The hyperfine ground state of a trapped electron with 68 nuclei

A spin 1/2, S₁, has H = Σ A S₁·I (model values, MHz) with 6 × ³⁵Cl (I = 3/2, A = 60), 6 × ³⁵Cl (I = 3/2, A = 20), 8 × ²³Na (I = 3/2, A = 12), 24 × ³⁵Cl (I = 3/2, A = 5) and 24 × ¹⁹F (I = 1/2, A = 2). Bound the lowest energy E₀.

Bounds are rounded outwards (lower ones down, upper ones up), term by term in the sums for δ. Errors come from the printed bounds.

E₀ is at least the sum of the minima of H's parts, and for spins a ≤ b a dot product lies between −a(b+1) and ab. Nucleus by nucleus, E₀ ≥ −6×60×(1/2)×(3/2 + 1) − 6×20×(1/2)×(3/2 + 1) − 8×12×(1/2)×(3/2 + 1) − 24×5×(1/2)×(3/2 + 1) − 24×2×(1/2)×(1/2 + 1) = −906.

Call the groups' total spins S₂ to S₆. A star of bonds has no sign problem, so by Perron–Frobenius the ground state has each at its largest size, K = 6×3/2 = 9 for S₂, 6×3/2 = 9 for S₃, 8×3/2 = 12 for S₄, 24×3/2 = 36 for S₅ and 24×1/2 = 12 for S₆. Lieb–Mattis gives its total spin, S = |9 + 9 + 12 + 36 + 12 − 1/2| = 155/2. The collinear state gives E₀ ≤ −(1/2)×(60×9 + 20×9 + 12×12 + 5×36 + 2×12) = −534, and group by group E₀ ≥ −60×(1/2)×(9 + 1) − 20×(1/2)×(9 + 1) − 12×(1/2)×(12 + 1) − 5×(1/2)×(36 + 1) − 2×(1/2)×(12 + 1) = −583.5.

Slice the couplings into nested layers, each with one coupling to a sum of spins S(…):
  40 S₁·S₂ ≥ −40×(1/2)×(9 + 1) = −200
  8 S₁·S(2,3) ≥ −8×(1/2)×(18 + 1) = −76
  7 S₁·S(2,3,4) ≥ −7×(1/2)×(30 + 1) = −108.5
  3 S₁·S(2,3,4,5) ≥ −3×(1/2)×(66 + 1) = −100.5
  2 S₁·S(2…6) ≥ −2×(1/2)×(78 + 1) = −79
So E₀ ≥ −564.

For spin 1/2 and A > 0 the ground state has every group up and the central spin down, mixed with single flip-flops. Its energy is −ΣAK/2 − δ, where the secular equation reads δ = Σ A²K/(2ΣAK + 2δ − A). Here 2ΣAK = 2136 and A²K = 60²×9 = 32400, 20²×9 = 3600, 12²×12 = 1728, 5²×36 = 900, 2²×12 = 48. The right side falls with δ, so upper and lower bounds alternate, starting from half the largest A:
  δ ≤ 30 gives δ ≥ 32400/2136 + 3600/2176 + 1728/2184 + 900/2191 + 48/2194 ≥ 15.16 + 1.65 + 0.79 + 0.41 + 0.02 = 18.03
  δ ≥ 18.03 gives δ ≤ 32400/2112.06 + 3600/2152.06 + 1728/2160.06 + 900/2167.06 + 48/2170.06 ≤ 15.35 + 1.68 + 0.8 + 0.42 + 0.03 = 18.28
  δ ≤ 18.28 gives δ ≥ 32400/2112.56 + 3600/2152.56 + 1728/2160.56 + 900/2167.56 + 48/2170.56 ≥ 15.336 + 1.672 + 0.799 + 0.415 + 0.022 = 18.244
  δ ≥ 18.244 gives δ ≤ 32400/2112.488 + 3600/2152.488 + 1728/2160.488 + 900/2167.488 + 48/2170.488 ≤ 15.338 + 1.673 + 0.8 + 0.416 + 0.023 = 18.25
So E₀ ≥ −(2136/4 + 18.25) = −552.25, and E₀ ≤ −552.244.

From above, couple spins of sizes a and b to c (a ⊗ b → c), step by step. In a coupled state Sᵢ acts as gᵢS(X) (projection theorem), with g = 1 at first. Joining X to Y adds the energy G times the product S(X)·S(Y), where G = Σ A gᵢgⱼ over the bonds between them:
  Align S(2,3,4) to 30: g = 3/10 for spin 9 and 2/5 for spin 12.
  Align S(5,6) to 48: g = 1/4 for spin 12 and 3/4 for spin 36.
  S₁ with S(2,3,4), 1/2 ⊗ 30 → 59/2: product (899.75 − 0.75 − 930)/2 = −15.5, G = 60×(3/10) + 20×(3/10) + 12×(2/5) = 28.8, energy −446.4; g scales by (0.75 − 15.5)/899.75 = −1/61 and 62/61.
  S(1,2,3,4) with S(5,6), 59/2 ⊗ 48 → 155/2: product (6083.75 − 899.75 − 2352)/2 = 1416, G = 5×(−1/61)×(3/4) + 2×(−1/61)×(1/4) = −17/244, energy −6018/61.
So E₀ ≤ −446.4 − 6018/61 < −545.05, with S = 155/2.

Diagonalizing 6 states certifies −552.2470 ≤ E₀ ≤ −552.2469 MHz. Measured from the upper end, and relative to the 18.2469 that it gains below the collinear state, the errors are 1939% for nuclei, 171% for groups, 64% for layers, 0.017% for δ's lower bound on E₀ and 39% for the coupled state. At total Sᶻ = 155/2, ⟨Sᶻ⟩ ≈ −0.483 for S₁, 8.986 for S₂, 8.998 for S₃, 11.999 for S₄, 36.000 for S₅ and 12.000 for S₆.